The best order of 4 unequal ions in a linear harmonic trap

4 classical particles move on the x axis: 1 of kind A (charge q = 2, trap energy x²), 1 of kind B (charge q = 4, trap energy 2x²), 1 of kind C (charge q = 6, trap energy 3x²) and 1 of kind D (charge q = 9, trap energy 4.5x²). A pair at distance r adds qq′/r. Find the order in the ground state, and enclose its energy E₀.

Bounds, including the cost of other orders, are rounded outwards (lower ones down, upper ones up), and the closest rival's energy down and its slack up. Percentages come from the printed bounds.

Clusters first. Write each trap energy as kx²/2. The k total 21, so Lagrange's identity bounds the trap energy below by Σ_pairs kk′r²/42, and each pair can be minimized alone.
pair | number | energy | best r | minimum
AB | 1 | (4/21)r² + 8/r | 2.759 | 4.3495
AC | 1 | (2/7)r² + 12/r | 2.759 | 6.5243
AD | 1 | (3/7)r² + 18/r | 2.759 | 9.7864
BC | 1 | (4/7)r² + 24/r | 2.759 | 13.0486
BD | 1 | (6/7)r² + 36/r | 2.759 | 19.5728
CD | 1 | (9/7)r² + 54/r | 2.759 | 29.3593
So E₀ ≥ 82.64. The sum of a triple's three such pair energies has the minimum (certified as below) ACB 25.895 (×1), ADB 35.905 (×1), ADC 48.746 (×1), BDC 67.687 (×1). Each pair lies in 2 triples, and dividing the total by 2 gives E₀ ≥ 89.11.

In a fixed order each pair energy is convex in x′ − x, so it lies above its tangent at trial positions, a constant force qq′/r². The particles then decouple. With G the net force on one from the others, minimizing kx²/2 − Gx gives E ≥ E_trial − Σ (kx − G)²/(2k) for that whole order. Take ACDB at −3.1, −1.5, 0.6, 2.6. For each later particle, a row gives the distance, the pair energy and the force on that particle.
A₁ | 1.6, 7.5, 4.688 | 3.7, 4.865, 1.315 | 5.7, 1.404, 0.246
C₂ | 2.1, 25.714, 12.245 | 4.1, 5.854, 1.428
D₃ | 2, 18, 9
particle | G | kx | slack
A₁ | −6.249 | −6.2 | 0.00060
C₂ | −8.985 | −9 | 1.9×10⁻⁵
D₃ | 4.56 | 5.4 | 0.039
B₄ | 10.674 | 10.4 | 0.0094
The rows' pair energies sum to 13.769 + 31.568 + 18, and the trap adds 31.500. The minimum for ACDB is therefore in [94.787, 94.837].

trial for ACDB | lower | upper | gap/E₀
equal spacing 1.9 from −3.25, matched to the equilibrium | 91.9 | 95.6 | 3.9%
equilibrium rounded to 0.1 | 94.787 | 94.837 | 0.053%
equilibrium rounded to 0.01 | 94.8188 | 94.8203 | 0.0016%
equilibrium rounded to 0.001 | 94.819882 | 94.819934 | 5.5×10⁻⁵%
Measured from the final upper bound, the cluster bounds leave 13% and 6.0%.

The closest rival, ADCB, taken at −3.02, −1.13, 0.93, 2.67, has the unbalanced forces −0.015, −0.009, −0.013, −0.013, so it can't go below its energy less its slack, 95.167 − 0.001 = 95.166. Certifying all 12 orders (up to reflection) at their equilibria, in interval arithmetic, took 0.01 s.
rank | order | spacings | E, at least
1 | ACDB | 1.60, 2.09, 2.03 | 94.819923
2 | ADCB | 1.89, 2.06, 1.74 | 95.167
3 | ABDC | 1.37, 1.88, 2.17 | 95.285
4 | BADC | 1.23, 1.56, 2.17 | 95.97
5 | ADBC | 1.88, 1.81, 1.64 | 96.04
6 | BDAC | 2.02, 1.53, 1.37 | 96.18
7 | ABCD | 1.35, 1.60, 2.07 | 96.62
8 | ACBD | 1.58, 1.57, 1.83 | 96.96
9 | BACD | 1.20, 1.30, 2.06 | 97.40
10 | BCAD | 1.71, 1.28, 1.53 | 97.54
11 | CABD | 1.31, 1.08, 1.80 | 98.62
12 | CBAD | 1.60, 1.07, 1.50 | 98.62
The first equilibrium's energy is at most 94.819924. So 94.819923 ≤ E₀ ≤ 94.819924, and the ground state is ACDB. Any inequivalent order costs at least 0.34 more, about 0.36% of E₀.